A two-dimensional donor with Rashba coupling, in a Zeeman field

In effective atomic units, H = ½p² + 3(σ_xp_y − σ_yp_x) − 2σ_z − 1/r, with Pauli matrices σ. Enclose E, the lowest level with J_z = L_z + σ_z/2 = 1/2, in the 2D continuum.

Bounds, including intermediate ones, are rounded outwards (lower ones down, upper ones up), and each ε up to which W ≥ 0 is proved is rounded down. Gaps and percentages come from the printed numbers.

Without the attraction, H₀ has the lowest band ½p² − √((3p_y)² + (3p_x)² + 2²). At its minimum the spin makes an angle with the field whose cosine is 2/9, and the energy is E₀ = −3²/2 − 2²/18 = −85/18.

Absorbing the coupling into a matrix gauge field costs at most (9 + 9)/2, so the diamagnetic inequality gives E ≥ −2 − 9 − 2 = −13. Giving 0.2p² to the attraction puts its lowest level in this sector, n = 1/2, at −2/0.4. Then the band of H₀ − 0.2p² starts at −3²/1.2 − 0.6·2²/18 = −229/30. Together, E ≥ −12.634. From above, the trial function e^(−λr) with n, m, spin = 1/2, 0, ↑ has ⟨H⟩ = 0.5λ² − 2λ − 2, and λ = 2 gives E ≤ −4.

To prove E ≥ ε, show that H − ε has no negative eigenvalue. For a share t of the kinetic energy, write H − ε = [t(p² + λ²)/2 − 1/r] + W. The bracket is diagonal in the Sturmians, which are Coulomb functions with the common exponent λ and ⟨1/r⟩ = 1. Its entries are tλn − 1, with n = radial nodes + |m| + ½, so only the first few are negative. If W ≥ 0, then W ≥ WP(PWP)⁻¹PW for any projector P (Aronszajn), and with P on a few Sturmians that leaves a finite matrix. For one function φ, with w = ⟨s, Wφ⟩ on each Sturmian s, the determinant changes sign, so that one negative eigenvalue is lifted, if ⟨φ, Wφ⟩ + Σw²/(tλn − 1) < 0. Sturmians left out of a table have w = 0.

Take t = 0.31, λ = 4.5 and ε = −9.9. Then the band of H₀ − 0.155p² starts at −3²/1.38 − 0.69·2²/18 ≥ −6.67508. That is at least ε + tλ²/2 = −6.76125, so W ≥ 0. For the single Sturmian φ with n, m, spin = 1/2, 0, ↑,
  Wφ = [1.5525/r − 0.225 + 3(σ_xp_y − σ_yp_x) − 2σ_z]φ.
The table has each operator's element between s and φ at λ = 1. By scaling, w is their sum with the weights −0.225/4.5 = −0.05, 3 and −2/4.5 ≈ −0.44444, plus 1.5525 for s = φ.
s (n, m, spin) | overlap | σ_xp_y − σ_yp_x | σ_z | w | tλn − 1 | w²/(tλn − 1)
1/2, 0, ↑ | 1/2 | 0 | 1/2 | 1.305 | −0.3025 | −5.630
3/2, 0, ↑ | −1/2 | 0 | −1/2 | 0.2472 | 1.0925 | 0.05593
3/2, 1, ↓ | 0 | √2/2 | 0 | 2.121 | 1.0925 | 4.118
The last column and ⟨φ, Wφ⟩ = 1.305 add up to −0.15 < 0. That lifts the bracket's only negative entry, so E ≥ −9.9.

A mixture φ = Σ c·s does better, at t = 0.22, λ = 5 and ε = −8.93. Then the band of H₀ − 0.11p² starts at −3²/1.56 − 0.78·2²/18 ≥ −5.94257. That covers ε + tλ²/2 = −6.18. With ⟨X⟩ for ⟨s, Xφ⟩ at λ = 5,
  w = ⟨s, Wφ⟩ = 3.9·n·c − 3.57⟨1⟩ + 3⟨σ_xp_y − σ_yp_x⟩ − 2⟨σ_z⟩.
s (n, m, spin) | c | ⟨1⟩ | ⟨σ_xp_y − σ_yp_x⟩ | ⟨σ_z⟩ | w | tλn − 1 | w²/(tλn − 1)
1/2, 0, ↑ | 20 | 2.300 | −4.950 | 2.300 | 11.34 | −0.45 | −285.8
3/2, 0, ↑ | −3 | −2.700 | 1.225 | −2.700 | 1.164 | 0.65 | 2.084
3/2, 1, ↓ | −7 | −2.2732 | 14.849 | 2.2732 | 7.166 | 0.65 | 79.00
5/2, 0, ↑ | −1 | 0.1000 | 4.950 | 0.1000 | 4.543 | 1.75 | 11.79
5/2, 1, ↓ | 1 | 1.7124 | −3.6742 | −1.7124 | −3.961 | 1.75 | 8.965
7/2, 0, ↑ | 0 | 0.3000 | −1.225 | 0.3000 | −5.346 | 2.85 | 10.03
7/2, 1, ↓ | 0 | −0.2828 | −1.732 | 0.2828 | −4.752 | 2.85 | 7.923
Here Σ cw = 164.6 and the last column sums to −166.0. Their total is negative, so E ≥ −8.93.

Now P takes all Sturmians with n ≤ N. The upper bound is Rayleigh–Ritz's in the same shells, with its own λ, and both are checked in interval arithmetic.
N | functions | λ | t | lower | upper | gap/binding | seconds, given λ
1/2 | 1 | 4.5 | 0.31 | −9.9 | −4.0 | 1.4 | 0.009
3/2 | 3 | 4 | 0.3 | −9.04 | −8.24 | 0.20 | 0.009
5/2 | 5 | 4.5 | 0.258 | −8.858 | −8.66 | 0.049 | 0.01
9/2 | 9 | 4.5 | 0.255 | −8.7979 | −8.7898 | 0.0020 | 0.01
13/2 | 13 | 4.5 | 0.255 | −8.795359 | −8.79505 | 7.6e-5 | 0.01
19/2 | 19 | 4 | 0.288 | −8.7952612 | −8.7952589 | 5.6e-7 | 0.01
The binding energy obeys 4.0730366 ≤ E₀ − E ≤ 4.0730390, and relative gaps use its lower end. The earlier lower bounds fall short of the best upper one by 103% (diamagnetic inequality), 94% (shared kinetic energy), 27% (one-function projection) and 3.3% (mixture).

Perturbation theory from −2 adds −2 at first order, and −9 (|m| = 1) at second order. Its total, −13.00, is below the best lower bound by 103% of the binding energy.

At N = 13/2 and λ = 4.5, a small t leaves more Sturmians with tλn < 1, and a large t makes W ≥ 0 fail sooner:
t | 1/(tλ) | W ≥ 0 is proved up to ε = | lower
0.03 | 7.41 | −5.159 | none found
0.06 | 3.70 | −5.604 | −8.7988
0.1 | 2.22 | −6.213 | −8.7966
0.255 | 0.871 | −8.788 | −8.795359
0.51 | 0.436 | −14.457 | −14.46

The best Ritz function's moments (uncertified), with the first trial's in brackets, are ⟨1/r⟩ ≈ 5.92 (4.00), ⟨r⟩ ≈ 0.309 (0.500), ⟨σ_xp_y − σ_yp_x⟩ ≈ −3.36 (0) and ⟨σ_z⟩ ≈ 0.395 (1.00). The weights of abs(m) = 0 and 1 are 0.6974 and 0.3026.

Other levels, bounded the same way:
sector | level | lower | upper | level − E ≥ | ≤
J_z = −1/2 | 1 | −7.9729 | −7.9728 | 0.8223 | 0.8225
J_z = 3/2 | 1 | −6.0414 | −6.0413 | 2.7538 | 2.7540
J_z = −3/2 | 1 | −5.9063 | −5.9062 | 2.8889 | 2.8891

The sector's lowest level of H + gσ_z is concave in g, and its slope is the mean ⟨σ_z⟩. So the chords between lower bounds at ±g and E ≤ −8.7952589 enclose that mean.
g | lower at g | lower at −g | mean ≥ | ≤
0.6 | −8.5741623 | −9.0472602 | 0.368 | 0.421
0.06 | −8.7717334 | −8.8190986 | 0.3920 | 0.3974
0.006 | −8.7928947 | −8.7976313 | 0.3940 | 0.3954